Excited levels of a sum of two powers, bounded by tangent power laws

In the continuum in three dimensions, H = −∇² + V(r) (ħ = 1, mass ½), with V(r) = r^(3/2) − 15/r. A level (n,ℓ) has n radial nodes and angular momentum ℓ. Bound (0,5), (1,4), (2,2), (0,6), (4,0), (3,4), (6,0), (2,8) and (8,1), with errors relative to each level's kinetic energy.

Bounds are rounded outwards (lower ones down, upper ones up). Errors and gaps come from the printed numbers.

Here V′ = 15/r² + 1.5√r is positive, and V″ = 0.75/√r − 30/r³. If V is a convex function of h(r), each tangent c + a h lies below V and bounds every level from below, by min–max. Concavity gives upper bounds. Any contact radius t is valid. The tables round the best t, and give the tangent's a and c, the level in the potential a h, and the bound that results. Errors are measured from the middle of the node count's intervals, in the last table.

For h = −1/r, rV″ + 2V′ = 3.75√r is positive, so V is convex in h. Then a = 15 + 1.5t^(5/2) and c = 2.5t^(3/2). The Coulomb levels give E ≥ c − 0.25a²/N², with N = n + ℓ + 1. This is best where t³V′ = 15t + 1.5t^(7/2) equals 2N².
level | N | t | a | c | level of a h | lower | error
(0,5) | 6 | 2.5 | 29.8232 | 9.882 | −6.177 | 3.70 | 7.9%
(1,4) | 6 | 2.5 | 29.8232 | 9.882 | −6.177 | 3.70 | 21%
(2,2) | 5 | 2.1 | 24.586 | 7.608 | −6.045 | 1.56 | 28%
(0,6) | 7 | 2.8 | 34.68 | 11.713 | −6.136 | 5.57 | 7.7%
(4,0) | 5 | 2.1 | 24.586 | 7.608 | −6.045 | 1.56 | 35%
(3,4) | 8 | 3.1 | 40.38 | 13.645 | −6.369 | 7.27 | 40%
(6,0) | 7 | 2.8 | 34.68 | 11.713 | −6.136 | 5.57 | 51%
(2,8) | 11 | 3.9 | 60.056 | 19.255 | −7.452 | 11.80 | 27%
(8,1) | 10 | 3.7 | 54.50 | 17.79 | −7.43 | 10.3 | 64%

For h = r², rV″ − V′ = −45/r² − 0.75√r is negative, so V is concave in h. Then a = 7.5/t³ + 0.75/√t and c = 0.25t^(3/2) − 22.5/t. The oscillator gives E ≤ c + M√a, with M = 4n + 2ℓ + 3. This is best where t³V′ = 15t + 1.5t^(7/2) equals 0.5M².
level | M | t | a | c | level of a h | upper | error
(0,5) | 13 | 2.6 | 0.89185 | −7.606 | 12.277 | 4.68 | 7.8%
(1,4) | 15 | 3 | 0.71079 | −6.201 | 12.646 | 6.45 | 20%
(2,2) | 15 | 3 | 0.71079 | −6.201 | 12.646 | 6.45 | 38%
(0,6) | 15 | 3 | 0.71079 | −6.201 | 12.646 | 6.45 | 5.9%
(4,0) | 19 | 3.6 | 0.55604 | −4.542 | 14.168 | 9.63 | 62%
(3,4) | 23 | 4.1 | 0.47922 | −3.412 | 15.922 | 12.51 | 23%
(6,0) | 27 | 4.5 | 0.43586 | −2.614 | 17.825 | 15.22 | 49%
(2,8) | 27 | 4.5 | 0.43586 | −2.614 | 17.825 | 15.22 | 11%
(8,1) | 37 | 5.5 | 0.3649 | −0.87 | 22.35 | 21.5 | 31%

For h = r^(3/2), rV″ − V′/2 = −37.5/r² is negative, so V is concave in h. Then a = 10/t^(5/2) + 1 and c = −25/t. By scaling, E ≤ c + ε a^(4/7), where ε is a node-count bound for −∇² + r^(3/2).
level | ε | t | a | c | level of a h | upper | error
(0,5) | 9.7663 | 2.6 | 1.9174 | −9.615 | 14.167 | 4.56 | 5.9%
(1,4) | 10.91 | 2.9 | 1.69824 | −8.621 | 14.766 | 6.15 | 15%
(2,2) | 10.797 | 2.9 | 1.6982 | −8.621 | 14.613 | 6.00 | 32%
(0,6) | 11.053 | 3 | 1.6415 | −8.333 | 14.672 | 6.34 | 4.2%
(4,0) | 13.142 | 3.4 | 1.4691 | −7.353 | 16.373 | 9.02 | 54%
(3,4) | 15.606 | 4 | 1.3125 | −6.250 | 18.230 | 11.98 | 17%
(6,0) | 17.761 | 4.4 | 1.24625 | −5.682 | 20.142 | 14.46 | 41%
(2,8) | 18.081 | 4.5 | 1.2328 | −5.556 | 20.378 | 14.83 | 6.4%
(8,1) | 23.278 | 5.4 | 1.1476 | −4.63 | 25.18 | 20.6 | 24%

A validated node count gives the true levels. They are shown with the gap between the best bounds above, the uncertified kinetic energy and mean radius, and the local power 1 + rV″/V′ there:
level | E between | envelope gap | ⟨T⟩ | ⟨r⟩ | power
(0,5) | 4.192 and 4.193 | 14% | 6.22 | 2.56 | 0.28
(1,4) | 5.114 and 5.115 | 36% | 6.80 | 2.75 | 0.39
(2,2) | 3.618 and 3.619 | 60% | 7.41 | 2.58 | 0.29
(0,6) | 6.070 and 6.071 | 12% | 6.47 | 2.90 | 0.47
(4,0) | 4.498 and 4.499 | 89% | 8.34 | 2.86 | 0.45
(3,4) | 10.596 and 10.597 | 56% | 8.38 | 3.71 | 0.82
(6,0) | 10.510 and 10.511 | 92% | 9.64 | 3.85 | 0.86
(2,8) | 14.252 and 14.253 | 34% | 8.96 | 4.30 | 0.98
(8,1) | 17.81 and 17.82 | 88% | 11.7 | 4.93 | 1.11

Of the eight steps between these levels in order of energy, the envelopes prove none. Convexity in −1/r itself (Baumgartner–Grosse–Martin) puts (1,4) above (0,5), in fact by 0.92. Concavity in r² puts (2,2) below (1,4) and (1,4) below (0,6), in fact by 1.5 and 0.96.